Consistent marginals for the spin-½ XXZ bond-alternating chain with a field along z and a field along x

Each cell n ∈ ℤ has spins aₙ and bₙ of length ½ (ħ = 1), and

H = Σₙ [aˣₙbˣₙ + aʸₙbʸₙ + 2 aᶻₙbᶻₙ + 0.25 (bˣₙaˣₙ₊₁ + bʸₙaʸₙ₊₁) + 0.5 bᶻₙaᶻₙ₊₁ − aᶻₙ − bᶻₙ − 1.5 (aˣₙ + bˣₙ)].

Bound the ground-state energy per cell, e, by requiring a cluster's density matrix to look translation invariant.

Gaps and percentages come from the printed, rounded numbers, unless stated otherwise.

On the consecutive sites a₁, b₁, a₂, b₂ (written a₁…b₂), sharing each term equally among its copies gives

K = (1/2) (aˣ₁bˣ₁ + aʸ₁bʸ₁ + aˣ₂bˣ₂ + aʸ₂bʸ₂ + bᶻ₁aᶻ₂) + aᶻ₁bᶻ₁ + aᶻ₂bᶻ₂ + (1/4) (bˣ₁aˣ₂ + bʸ₁aʸ₂) − (1/2) (aᶻ₁ + aᶻ₂ + bᶻ₁ + bᶻ₂) − (3/4) (aˣ₁ + aˣ₂ + bˣ₁ + bˣ₂),

whose translates add up to H. The lowest of the 16 levels of K is −1.433505. So e ≥ −1.43351 (bounds are verified and rounded outwards). Averaged over translations, the true state has the same reduced density matrix (marginal) on a₁b₁ and a₂b₂, and minimizing ⟨K⟩ under that condition raises the bound to −1.42984. To see what matters, each row below requires one more operator to have the same mean on all its copies in the cluster. Each was picked for its gain and simplicity, from up to 13 tried at that step.

operator | copies' means in the previous optimal density matrix | e ≥ | part of the full gain so far | lost if only this row is dropped (from unrounded values)
aᶻₙ | 0.25, 0.16 | −1.43177 | 47% | 27%
bᶻₙ | 0.141, 0.205 | −1.43082 | 73% | 27%
aˣₙ | 0.448, 0.444 | −1.43047 | 83% | 17%
bˣₙ | 0.443, 0.448 | −1.42984 | 100% | 17%

The multipliers of these conditions add terms that cancel between translates. Rounded, they give the certificate

K′ = 0.5 (aˣ₁bˣ₁ + aʸ₁bʸ₁) + 0.5 (aˣ₂bˣ₂ + aʸ₂bʸ₂) + aᶻ₁bᶻ₁ + aᶻ₂bᶻ₂ + 0.25 (bˣ₁aˣ₂ + bʸ₁aʸ₂) + 0.5 bᶻ₁aᶻ₂ − 0.35 aᶻ₁ − 0.65 aᶻ₂ − 0.65 bᶻ₁ − 0.35 bᶻ₂ − 0.5 aˣ₁ − aˣ₂ − bˣ₁ − 0.5 bˣ₂.

The lowest of the 16 levels of K′ is −1.429925. So e ≥ −1.42993. The last row's −1.42984 uses the multipliers before rounding, in a separate certificate.

Matrix-product states of bond dimension χ give e ≤ −1.428885 (χ = 2) and −1.428889 (χ = 4 to 32). The best product state found has −1.416160, so the correlation energy is about 0.012729. The table's three lower bounds impose no condition, equal means for the terms of H, and equal marginals. The gap from the third to −1.428889 is given relative to the correlation energy.

best cluster tried of each length | states | no condition | terms of H | marginals | gap | time
a₁b₁a₂ | 8 | −1.562 | −1.4307 | −1.4307 | 14% | 0.02 s
a₁…b₂ | 16 | −1.43351 | −1.42984 | −1.42984 | 7.5% | 0.03 s
a₁…a₃ | 32 | −1.481 | −1.42931 | −1.42929 | 3.2% | 0.04 s
a₁…b₃ | 64 | −1.4316 | −1.42913 | −1.42913 | 1.9% | 0.08 s
a₁…a₄ | 128 | −1.454 | −1.42900 | −1.428983 | 0.74% | 0.4 s
a₁…b₄ | 256 | −1.4307 | −1.428946 | −1.428946 | 0.45% | 4 s

Hence −1.428946 ≤ e ≤ −1.428889. The lower bound comes from the marginals on a₁…b₄, by a separate certificate that is not printed.

uncertified mean | optimum on 4 spins | on 8 | trial state
aˣₙbˣₙ + aʸₙbʸₙ | 0.227 | 0.228 | 0.228
aᶻₙbᶻₙ | 0.015 | 0.017 | 0.017
bˣₙaˣₙ₊₁ + bʸₙaʸₙ₊₁ | 0.216 | 0.212 | 0.213
bᶻₙaᶻₙ₊₁ | 0.023 | 0.028 | 0.028
aᶻₙ | 0.208 | 0.209 | 0.209
bᶻₙ | 0.208 | 0.209 | 0.209
aˣₙ | 0.446 | 0.446 | 0.447
bˣₙ | 0.446 | 0.446 | 0.447

The optimum has entropy under 0.01 bits on a₁…b₂ but 0.06 on a₁b₁, a drop that no translation-invariant state can have. On a₁…b₄ the drop is 0.052 bits.

With coefficient g on O = aˣₙ + bˣₙ, equal marginals within a₁…a₄ and freshly optimized trial states with χ ≤ 16 give:

g | e ≥ | e ≤ | product state | gap | ⟨O⟩ at the optimum | in the trial state
−0.375 | −1.01142 | −1.01118 | −0.72917 | 0.085% | 0.002 | 0.002
−0.75 | −1.0297 | −1.0240 | −0.8998 | 4.6% | 0.201 | 0.174
−1.5 | −1.428983 | −1.428889 | −1.416160 | 0.74% | 0.893 | 0.893
−2.25 | −2.119199 | −2.119196 | −2.107434 | 0.026% | 0.940 | 0.940
−3 | −2.832962 | −2.832961 | −2.823312 | 0.010% | 0.961 | 0.961